Consistent marginals for the spin-½ XXZ bond-alternating chain

Each cell n ∈ ℤ has spins aₙ and bₙ of length ½ (ħ = 1), and

H = Σₙ [aˣₙbˣₙ + aʸₙbʸₙ + 0.25 aᶻₙbᶻₙ + 1.5 (bˣₙaˣₙ₊₁ + bʸₙaʸₙ₊₁) + 0.375 bᶻₙaᶻₙ₊₁].

Bound the ground-state energy per cell, e, by requiring a cluster's density matrix to look translation invariant.

Gaps and percentages come from the printed, rounded numbers.

On the consecutive sites a₁, b₁, a₂, b₂, a₃ (written a₁…a₃), sharing each term equally among its copies gives

K = (1/2) (aˣ₁bˣ₁ + aʸ₁bʸ₁ + aˣ₂bˣ₂ + aʸ₂bʸ₂) + (1/8) (aᶻ₁bᶻ₁ + aᶻ₂bᶻ₂) + (3/4) (bˣ₁aˣ₂ + bʸ₁aʸ₂ + bˣ₂aˣ₃ + bʸ₂aʸ₃) + (3/16) (bᶻ₁aᶻ₂ + bᶻ₂aᶻ₃),

whose translates add up to H. The sectors of K begin at −0.96113 for total Sᶻ = ±½ (10 states), −0.534 for ±3/2 (5) and 0.15625 for ±5/2 (1). So e ≥ −0.9612 (bounds are verified and rounded outwards). Averaged over translations, the true state has the same reduced density matrix (marginal) on a₁b₁a₂ and a₂b₂a₃, and minimizing ⟨K⟩ under that condition raises the bound to −0.9401. To see what matters, each row below requires one more operator to have the same mean on all its copies in the cluster. Each was picked for its gain and simplicity, from up to 13 tried at that step.

operator | copies' means in the previous optimal density matrix | e ≥ | part of the full gain so far
bˣₙaˣₙ₊₁ + bʸₙaʸₙ₊₁ | −0.391, −0.464 | −0.9421 | 91%
aˣₙbˣₙ + aʸₙbʸₙ | −0.232, −0.198 | −0.9402 | 99.5%

The multipliers of these conditions add terms that cancel between translates. Rounded, they give the certificate

K′ = 0.4 (aˣ₁bˣ₁ + aʸ₁bʸ₁) + 0.6 (aˣ₂bˣ₂ + aʸ₂bʸ₂) + 0.125 aᶻ₁bᶻ₁ + 0.125 aᶻ₂bᶻ₂ + 1.2 (bˣ₁aˣ₂ + bʸ₁aʸ₂) + 0.3 (bˣ₂aˣ₃ + bʸ₂aʸ₃) + 0.1875 bᶻ₁aᶻ₂ + 0.1875 bᶻ₂aᶻ₃.

The sectors of K′ begin at −0.94014 for total Sᶻ = ±½, −0.695 for ±3/2 and 0.15625 for ±5/2. So e ≥ −0.9402. The full −0.9401 uses all the conditions, in a separate certificate.

On a₁…a₄, equal shares give −0.9486, and equal marginals on a₁…a₃ and a₂…a₄ give −0.9272.

operator | copies' means in the previous optimal density matrix | e ≥ | part of the full gain so far
bˣₙaˣₙ₊₁ + bʸₙaʸₙ₊₁ | −0.39, −0.44, −0.47 | −0.93361 | 70%
aˣₙbˣₙ + aʸₙbʸₙ | −0.220, −0.148, −0.207 | −0.9275 | 99%

Rounded, the multipliers of these conditions give

K″ = 0.2 (aˣ₁bˣ₁ + aʸ₁bʸ₁) + 0.5 (aˣ₂bˣ₂ + aʸ₂bʸ₂) + 0.3 (aˣ₃bˣ₃ + aʸ₃bʸ₃) + 0.1 aᶻ₁bᶻ₁ + 0.05 aᶻ₂bᶻ₂ + 0.1 aᶻ₃bᶻ₃ + 0.7 (bˣ₁aˣ₂ + bʸ₁aʸ₂) + 0.7 (bˣ₂aˣ₃ + bʸ₂aʸ₃) + 0.1 (bˣ₃aˣ₄ + bʸ₃aʸ₄) + 0.1 bᶻ₁aᶻ₂ + 0.175 bᶻ₂aᶻ₃ + 0.1 bᶻ₃aᶻ₄.

The sectors of K″ begin at −0.92785 for total Sᶻ = ±½, −0.834 for ±3/2, −0.456 for ±5/2 and 0.15625 for ±7/2. So e ≥ −0.9279. The last row's −0.9275 uses the multipliers before rounding, and the full −0.9272 uses all the conditions, in separate certificates.

Matrix-product states of bond dimension χ give e ≤ −0.883 (χ = 2), −0.9185 (χ = 4) and −0.9194 (χ = 8 to 32). The best product state found has −0.6250, so the correlation energy is about 0.2944. The table's three lower bounds impose no condition, equal means for the terms of H, and equal marginals. The gap from the third to −0.9194 is given relative to the correlation energy.

best cluster tried of each length | states | no condition | terms of H | marginals | gap | time
a₁b₁a₂ | 8 | −0.989 | −0.989 | −0.989 | 24% | 0.04 s
a₁…b₂ | 16 | −0.989 | −0.989 | −0.989 | 24% | 0.05 s
a₁…a₃ | 32 | −0.9612 | −0.9401 | −0.9401 | 7.0% | 0.07 s
a₁…b₃ | 64 | −0.952 | −0.9401 | −0.9401 | 7.0% | 0.09 s
a₁…a₄ | 128 | −0.9486 | −0.9272 | −0.9272 | 2.6% | 0.2 s
a₁…b₄ | 256 | −0.940 | −0.9272 | −0.9272 | 2.6% | 0.3 s
a₁…a₅ | 512 | −0.942 | −0.9227 | −0.9227 | 1.1% | 3 s

Hence −0.9227 ≤ e ≤ −0.9194. The lower bound comes from the marginals on a₁…a₅, by a separate certificate that is not printed. On a₁…a₅, operators outside H add nothing to the digits of −0.9227.

uncertified mean | optimum on 5 spins | on 9 | trial state
aˣₙbˣₙ + aʸₙbʸₙ | −0.208 | −0.170 | −0.155
aᶻₙbᶻₙ | −0.057 | −0.041 | −0.035
bˣₙaˣₙ₊₁ + bʸₙaʸₙ₊₁ | −0.431 | −0.445 | −0.452
bᶻₙaᶻₙ₊₁ | −0.191 | −0.202 | −0.208

The optimum has entropy 1.00 bits on a₁…a₃ but 1.29 on a₁b₁a₂, a drop that no translation-invariant state can have. On a₁…a₅ the drop is 0.32 bits.

With coefficient g on O = bᶻₙaᶻₙ₊₁, equal marginals within a₁…b₄ and freshly optimized trial states with χ ≤ 16 give:

g | e ≥ | e ≤ | product state | gap | ⟨O⟩ at the optimum | in the trial state
0.1875 | −0.8913 | −0.8814 | −0.6250 | 3.9% | −0.184 | −0.197
0.375 | −0.9272 | −0.9194 | −0.6250 | 2.6% | −0.197 | −0.208
0.5625 | −0.9652 | −0.9591 | −0.6250 | 1.8% | −0.208 | −0.215
0.75 | −1.0049 | −1.0001 | −0.6250 | 1.3% | −0.215 | −0.221
1.125 | −1.0877 | −1.0846 | −0.6250 | 0.67% | −0.226 | −0.229